Effective mass along ∇z from the ground state's density, in an orthorhombic lattice with space group P2₁2₁2₁

In the infinite continuum, H = −∇² + (∇²√ρ)/√ρ has ground state √ρ, where

ρ = 1 + 0.15 C₁ − 0.5 C₂ + 0.5 C₃ − 0.5 C₄
C₁ = sin x cos y
C₂ = cos x sin z
C₃ = sin y cos z
C₄ = cos x cos y cos z

The coordinates are the phases of the reciprocal basis vectors, in which ∇² = ∂x² + 1.5∂y² + 2∂z². For small k along ∇z the lowest band is φ|k|². Bound φ = m/m*, which is also a mean-field condensate's superfluid fraction at this density.

Bounds are rounded outwards (lower ones down, upper ones up). Percentages come from the printed numbers.

For periodic u, the state √ρ exp(iκ(z + u)) has energy κ²J, where J = ⟨ρ|∇(z + u)|²⟩ is a mean over the cell. The best u is exact to order κ², so φ = min J/2. Subdividing the cell proves 0.12 ≤ ρ ≤ 1.88, so φ ≥ 0.12. By Cauchy–Schwarz, any conserved current also gives a lower bound. A uniform one gives φ ≥ 1/⟨1/ρ⟩ ≥ 0.78, and straight streamlines (Leggett) the mean of each line's harmonic mean, φ ≥ 0.81. At fixed z, ρ averages to 1, so no u(z) improves on φ ≤ 1.

Any u has a residual r = ∇·ρ∇(z + u), and correcting it would lower J by exactly ⟨r (−∇·ρ∇)⁻¹ r⟩. Replacing ρ there by its extremes puts the minimum between J − R/0.12 and J − R/1.88, where R = ⟨r (−∇²)⁻¹ r⟩. These 18 waves are needed, with −∇²f = tf:

wave | t | mean square
f₁ = cos x cos z | 3 | 1/4
f₂ = sin y sin z | 3.5 | 1/4
f₃ = cos x cos y sin z | 4.5 | 1/8
f₄ = cos y | 1.5 | 1/2
f₅ = cos x sin y | 2.5 | 1/4
f₆ = cos 2x cos y | 5.5 | 1/4
f₇ = sin 2x sin z | 6 | 1/4
f₈ = sin 2x cos y cos z | 7.5 | 1/8
f₉ = sin 2z | 8 | 1/2
f₁₀ = sin x sin 2y sin z | 9 | 1/8
f₁₁ = cos y cos 2z | 9.5 | 1/4
f₁₂ = cos x sin y cos 2z | 10.5 | 1/8
f₁₃ = sin 2x cos 2y sin z | 12 | 1/8
f₁₄ = cos 2x sin 2z | 12 | 1/4
f₁₅ = cos 2x cos y cos 2z | 13.5 | 1/8
f₁₆ = cos 2y sin 2z | 14 | 1/4
f₁₇ = cos x sin 2y sin 2z | 15 | 1/8
f₁₈ = cos 2x cos 2y sin 2z | 18 | 1/8

∇z·∇C₁ = 0, ∇z·∇C₂ = 2 f₁, ∇z·∇C₃ = −2 f₂ and ∇z·∇C₄ = −2 f₃. So u = 0 has r = −f₁ − f₂ + f₃ and R = 1²×(1/4)/3 + 1²×(1/4)/3.5 + 1²×(1/8)/4.5 ≈ 0.1825, giving 0.23 ≤ φ ≤ 0.96, which gains nothing from below. Next vary u in f₁, f₂ and f₃.

−∇·(C₁∇f₁) = 2 f₈
−∇·(C₂∇f₁) = f₉ + (3/2) f₁₄
−∇·(C₃∇f₁) = (1/2) f₅ + (5/2) f₁₂
−∇·(C₄∇f₁) = (1/2) f₆ + f₁₁ + (3/2) f₁₅
−∇·(C₁∇f₂) = (5/2) f₁₀
−∇·(C₂∇f₂) = (3/4) f₅ − (11/4) f₁₂
−∇·(C₃∇f₂) = f₉ − (7/4) f₁₆
−∇·(C₄∇f₂) = (7/4) f₁₇
−∇·(C₁∇f₃) = f₇ + (7/4) f₁₃
−∇·(C₂∇f₃) = (3/8) f₄ + (7/8) f₆ − (11/8) f₁₁ − (15/8) f₁₅
−∇·(C₃∇f₃) = 2 f₁₇
−∇·(C₄∇f₃) = (1/2) f₉ + (3/4) f₁₄ + (7/8) f₁₆ + (9/8) f₁₈

With coefficients c₁, c₂ and c₃, J = 2 + 0.5 c₁ + 0.5 c₂ − 0.25 c₃ + 0.75 c₁² + 0.875 c₂² + 0.5625 c₃². Near its minimum, u = −0.33 f₁ − 0.29 f₂ + 0.22 f₃ has J ≈ 1.8175 and
r = −0.01 f₁ + 0.015 f₂ + 0.01 f₃ + 0.04125 f₄ − 0.02625 f₅ + 0.01375 f₆ − 0.033 f₇ + 0.099 f₈ + 0.035 f₉ + 0.10875 f₁₀ − 0.31625 f₁₁ + 0.81125 f₁₂ − 0.05775 f₁₃ − 0.165 f₁₄ − 0.45375 f₁₅ − 0.1575 f₁₆ − 0.47375 f₁₇ + 0.12375 f₁₈.
Then R ≈ 0.01652 (its largest parts being 47% from f₁₂, 16% from f₁₁ and 12% from f₁₅), so 0.839 ≤ φ ≤ 0.905. The best u has the symmetry of ∇z·∇ρ, and all such waves up to a cutoff give:

symmetrized waves in u | J/2 ≤ | φ ≥ | φ ≤ | width/(1 − φ) | time
7 with t ≤ 4.5 | 0.909 | 0.841 | 0.905 | 63% | 1 ms
18 with t ≤ 9 | 0.909 | 0.842 | 0.905 | 62% | 1 ms
40 with t ≤ 16.5 | 0.8996 | 0.8896 | 0.8990 | 9.2% | 6 ms
88 with t ≤ 27 | 0.8985 | 0.8949 | 0.8983 | 3.3% | 2 ms
195 with t ≤ 46.5 | 0.89794 | 0.89735 | 0.89790 | 0.54% | 9 ms
431 with t ≤ 79.5 | 0.897828 | 0.897772 | 0.897824 | 0.051% | 29 ms

So 1.113804 ≤ m*/m ≤ 1.113869. Second order in ρ − 1 gives 1 − 0.1825/2, which is provably too high, by about 11% of 1 − φ. Along ∇x, φ lies in [0.967, 0.968], so that direction is lighter. Along ∇y, φ lies in [0.955, 0.956], so that direction is lighter.

Changing the modulation gives:

ρ | second order | certified φ
1 + 0.075 C₁ − 0.25 C₂ + 0.25 C₃ − 0.25 C₄ | 0.977 | [0.976, 0.977]
1 − 0.5 C₂ + 0.5 C₃ − 0.5 C₄ | 0.909 | [0.898, 0.899]
1 + 0.15 C₁ + 0.5 C₃ − 0.5 C₄ | 0.950 | [0.947, 0.948]
1 + 0.15 C₁ − 0.5 C₂ − 0.5 C₄ | 0.944 | [0.940, 0.941]
1 + 0.15 C₁ − 0.5 C₂ + 0.5 C₃ | 0.923 | [0.916, 0.917]